Bazley's bounds for two charged anyons with statistics parameter 3/4 in a trap

Two anyons in a plane gain the phase exp(iπα), α = 3/4, on exchange, and their wavefunction vanishes at contact. They have H = ½(p₁² + p₂² + r₁² + r₂²) + V in oscillator units, with V = 0.8/r at distance r. E is the lowest level with relative angular momentum −2 + α and an unexcited centre of mass.

Bounds are rounded outwards (lower ones down, upper ones up). Gaps and other percentages come from the printed numbers.

Write the state as f(r) times the free r^(5/4) exp(−r²/4). On f, H = 13/4 + K + V, and means ⟨…⟩ have the weight r^(7/2) exp(−r²/2). Here Krᵏ = k rᵏ − k(k + 5/2) rᵏ⁻², so Kr² = −9 + 2r². ⟨Krᵏ⟩ = 0 and ⟨r⟩ = μ = √2 Γ(11/4)/Γ(9/4) ≈ 2.007553 give ⟨r⁻¹⟩ = (2/7)μ, ⟨r²⟩ = 9/2, ⟨r³⟩ = (11/2)μ, ⟨r⁴⟩ = 117/4 and ⟨r⁵⟩ = (165/4)μ.

K has eigenfunctions f₀ = 1 and f₁ = 1 − (2/9)r², at 0 and 2, and ⟨f₁²⟩ = ⟨1 − (4/9)r² + (4/81)r⁴⟩ = 1 − 2 + 13/9 = 4/9. If P projects on the first n, Schwarz's inequality gives Bazley's V ≥ P(PV⁻¹P)⁻¹P. K plus this smaller operator is an n × n matrix with all other levels untouched, so its levels are lower bounds. V⁻¹ = r/0.8 needs
⟨f₀|r|f₀⟩ = ⟨r⟩ = μ
⟨f₀|r|f₁⟩ = ⟨r − (2/9)r³⟩ = μ − (11/9)μ = −(2/9)μ
⟨f₁|r|f₁⟩ = ⟨r − (4/9)r³ + (4/81)r⁵⟩ = μ − (22/9)μ + (55/27)μ = (16/27)μ.
Normalized, V⁻¹ ≈ [[2.509, −0.8365], [−0.8365, 3.346]], which is inverted before rounding.
n = 1 gives the level 0.8/(μ) ≈ 0.398 < 2, so E − 13/4 ≥ 0.398.
For n = 2, inverting and adding K gives [[0.4347, 0.1087], [0.1087, 2.3260]], with lowest eigenvalue 1.38035 − √(0.94565² + 0.1087²) ≈ 0.428 < 4, so E − 13/4 ≥ 0.428.

From above, ⟨1/r − (2/9)r⟩ = (2/7)μ − (2/9)μ = (4/63)μ and ⟨1/r − (4/9)r + (4/81)r³⟩ = (2/7)μ − (4/9)μ + (22/81)μ = (64/567)μ give the Ritz matrix [[0.459, 0.153], [0.153, 2.408]], with lowest eigenvalue 1.4335 − √(0.9745² + 0.153²) ≈ 0.447. Here are the bounds on E − 13/4, with gaps relative to V's shift of this level, about 0.445.
n | lower | upper | gap
1 | 0.398 | 0.459 | 14%
2 | 0.428 | 0.447 | 4.3%
4 | 0.4393 | 0.4450 | 1.3%
8 | 0.4429 | 0.4447 | 0.40%
16 | 0.44405 | 0.44457 | 0.12%
32 | 0.44440 | 0.44455 | 0.034%
The last step divides the gap by 0.12/0.034 ≈ 3.5 ≈ 2^1.8, and 97% of the rest is the lower bound's, measured from the middle of the final enclosure. Even functions miss the cusp f′(0)/f(0) = 8/35. Inner projections and Rayleigh–Ritz on 6 powers of r, odd ones included (20 ms), give 0.444545798 ≤ E − 13/4 ≤ 0.444545816. Altogether 3.694545798 ≤ E ≤ 3.694545816.